Is there a complete gap above band 4 of a body-centred tetragonal lattice with space group I4₁cd?

An atom in the infinite continuum has H = −∇² + V with

V = −8 cos x cos y cos 2z + 3 (sin 2x sin y cos z − sin x sin 2y sin z).

The coordinates are the phases bᵢ·r of the conventional cell's reciprocal basis, so ∇² = ∂x² + ∂y² + 0.75∂z², with energies in units of ħ²b₁²/2m. Reciprocal vectors G = (h, j, l) have integer entries with h + j + l even, and |G|² = h² + j² + 0.75l². Bound Δ = min E₅(k) − max E₄(k), over the whole Brillouin zone of the primitive cell.

Bounds are rounded outwards (lower ones down, upper ones up), and squared distances are rounded up. Percentages and bounds on Δ come from the printed numbers, unless marked “before rounding” or “by slope”.

Term by term V ≥ −(8×1 + 3×2) = −14, and subdividing the cell proves V ≥ v = −8.01. Treated as separate oscillators (uncertified), the wells give Δ ≈ 2.0.

well at (in units of π) | per primitive cell | V | curvatures κ | quanta √(2κ) | lowest level
(0, 0, 0) | 4 | −8.00 | 2.00, 14.0, 24.0 | 2.00, 5.29, 6.93 | −0.89

Symmetry and time reversal leave 1/16 of the zone, a polyhedron with corners Γ = (0, 0, 0), (1/2, 1/2, 0), (1/2, 1/2, 1/2), (0, 0, 1), (7/8, 0, 0), (1/8, 0, 1), (7/8, 1/8, 0) and (1/8, 1/8, 1), where |k|² ≤ 25/32. Plane waves up to a cutoff give upper bounds. On the rest H(k) ≥ d(G) = (|G| − |k|max)² − 8.01. If every d exceeds 0.2, subtracting Σ V|G⟩⟨G|V/(d − 0.2) over them (Schur) gives a lower matrix, whose levels below 0.2 are lower bounds at every k. Where a coarse search puts the edges, the two matrices give:

G² up to | waves | least d | E₄ at Γ | E₅ at (0, 0, 1)
5 | 27 | (√5.75 − 0.884)² − 8.01 ≈ −5.7 | ≤ −0.35, no lower bound | ≤ 0.53, no lower bound
8 | 63 | (√9.75 − 0.884)² − 8.01 ≈ −3.0 | ≤ −1.09, no lower bound | ≤ 0.10, no lower bound
14 | 145 | (√15.75 − 0.884)² − 8.01 ≈ 1.5 | [−1.63, −1.48] | [−1.42, −0.28]
23.75 | 305 | (√25.75 − 0.884)² − 8.01 ≈ 9.5 | [−1.532, −1.513] | [−0.366, −0.348]
32 | 471 | (√34 − 0.884)² − 8.01 ≈ 16.5 | [−1.5219, −1.5198] | [−0.3582, −0.3566]

With 471 waves, the symmetry points and corners show that Δ ≤ −0.35 + 1.53 = 1.18:

k | levels for V = 0 | lower bands, roughly | E₄ | E₅
Γ | 0, 7/4 (×8) | −2.0, −1.7, −1.7 | [−1.53, −1.51] | [−0.05, −0.04]
(1/2, 0, 1/2) | 7/16 (×2), 23/16 (×4) | −1.8, −1.8, −1.6 | [−1.64, −1.63] | [−0.15, −0.14]
(1/2, 1/2, 0) | 1/2 (×2), 5/4 (×4) | −1.8, −1.8, −1.7 | [−1.71, −1.70] | [0.03, 0.04]
(1/2, 1/2, 1/2) | 11/16 (×4), 35/16 (×4) | −1.7, −1.7, −1.7 | [−1.74, −1.73] | [0.06, 0.07]
(0, 0, 1) | 3/4 (×2), 1 (×4) | −1.7, −1.7, −1.7 | [−1.71, −1.70] | [−0.36, −0.35]
(7/8, 0, 0) | 0.77 (×3), 1.02 (×2) | −1.7, −1.7, −1.7 | [−1.70, −1.69] | [−0.35, −0.34]
(7/8, 1/8, 0) | 25/32 (×4), 41/32 (×2) | −1.7, −1.7, −1.7 | [−1.72, −1.71] | [−0.33, −0.32]

In between, use that H(k) − |k|² is affine in k. Cut the domain into five cells and freeze the four lowest states of each centre. Their top Ritz value is at least E₄ and convex in k, so the corners prove E₄ ≤ −0.97:

corners | top Ritz value there
Γ, (0, 0, 1), (1/8, 0, 1), (1/8, 1/8, 1) | −0.97, −1.65, −1.64, −1.64
Γ, (1/2, 1/2, 0), (1/2, 1/2, 1/2), (7/8, 1/8, 0) | −1.11, −1.63, −1.52, −1.48
Γ, (1/2, 1/2, 1/2), (1/8, 0, 1), (1/8, 1/8, 1) | −1.10, −1.41, −1.55, −1.59
Γ, (1/2, 1/2, 1/2), (7/8, 0, 0), (1/8, 0, 1) | −1.21, −1.52, −1.24, −1.21
Γ, (1/2, 1/2, 1/2), (7/8, 0, 0), (7/8, 1/8, 0) | −1.11, −1.39, −1.57, −1.58

For E₅, cut the domain afresh, and in each cell add to the lower matrix a large multiple of the projector on the centre's four lowest states. That has rank four, so the least eigenvalue μ is still at most E₅. For any point c, μ − |k − c|² is concave in k, so its least value at the corners bounds the whole cell. With rounded entries this gives E₅ ≥ −0.78:

corners | μ there | c | squared distance to c | least difference
Γ, (0, 0, 1), (1/8, 0, 1), (1/8, 1/8, 1) | −0.06, −0.37, −0.36, −0.34 | (0.02, 0, 0.71) | 0.38, 0.07, 0.08, 0.09 | −0.44
Γ, (1/2, 1/2, 0), (1/2, 1/2, 1/2), (7/8, 1/8, 0) | −0.34, 0.00, −0.02, −0.45 | (0.5, 0.07, 0) | 0.26, 0.19, 0.38, 0.15 | −0.60
Γ, (1/2, 1/2, 1/2), (1/8, 0, 1), (1/8, 1/8, 1) | −0.12, −0.19, −0.39, −0.33 | (0.17, 0.09, 0.66) | 0.37, 0.30, 0.10, 0.09 | −0.49
Γ, (1/2, 1/2, 1/2), (7/8, 0, 0), (1/8, 0, 1) | −0.20, −0.08, −0.49, −0.40 | (0.53, 0, 0.47) | 0.45, 0.26, 0.29, 0.38 | −0.78
Γ, (1/2, 1/2, 1/2), (7/8, 0, 0), (7/8, 1/8, 0) | −0.31, −0.11, −0.43, −0.41 | (0.51, 0, 0) | 0.27, 0.44, 0.14, 0.15 | −0.58

Conversely, E₄ ≥ −1.5219 at Γ and E₅ ≤ −0.3566 at (0, 0, 1), so Δ ≤ 1.1653. The slack is the distance to that, as a share of its size. Now bisect the worst cell repeatedly, each half keeping its parent's bound if that is better. Here the corner values and distances aren't rounded. For comparison, the last column uses only that √(E + 8.01) has slope at most 1 in k, with at least as many cells.

cells | max E₄ ≤ | min E₅ ≥ | Δ ≥ | slack | time | Δ ≥, by slope
5 + 5 | −0.97 | −0.77 | 0.20 | 83% | 3.5 s | −5.60
8 + 8 | −1.11 | −0.56 | 0.55 | 53% | 6.8 s | −4.87
40 + 40 | −1.451 | −0.370 | 1.081 | 7.2% | 40 s | −2.25
200 + 200 | −1.5187 | −0.3582 | 1.1605 | 0.41% | 210 s | −0.67

So 1.1605 ≤ Δ ≤ 1.1653, and the gap is complete. Before rounding, the cutoff's uncertainty in the two levels behind the upper bound makes up 75% of this interval. The cells that could still hold the edges are too spread out to locate them. The oscillator estimate is about 1.7 times the gap.

The same proof at other depths gives:

V scaled by | max E₄ | min E₅ | Δ
0.25 | [1.52, 1.54] | [0.91, 0.92] | [−0.63, −0.60]
0.5 | [0.64, 0.65] | [0.66, 0.67] | [0.01, 0.03]
0.75 | [−0.39, −0.38] | [0.23, 0.24] | [0.61, 0.63]
1 | [−1.5219, −1.5187] | [−0.3582, −0.3566] | [1.1605, 1.1653]

The gap opens between 0.25 and 0.5 times this depth.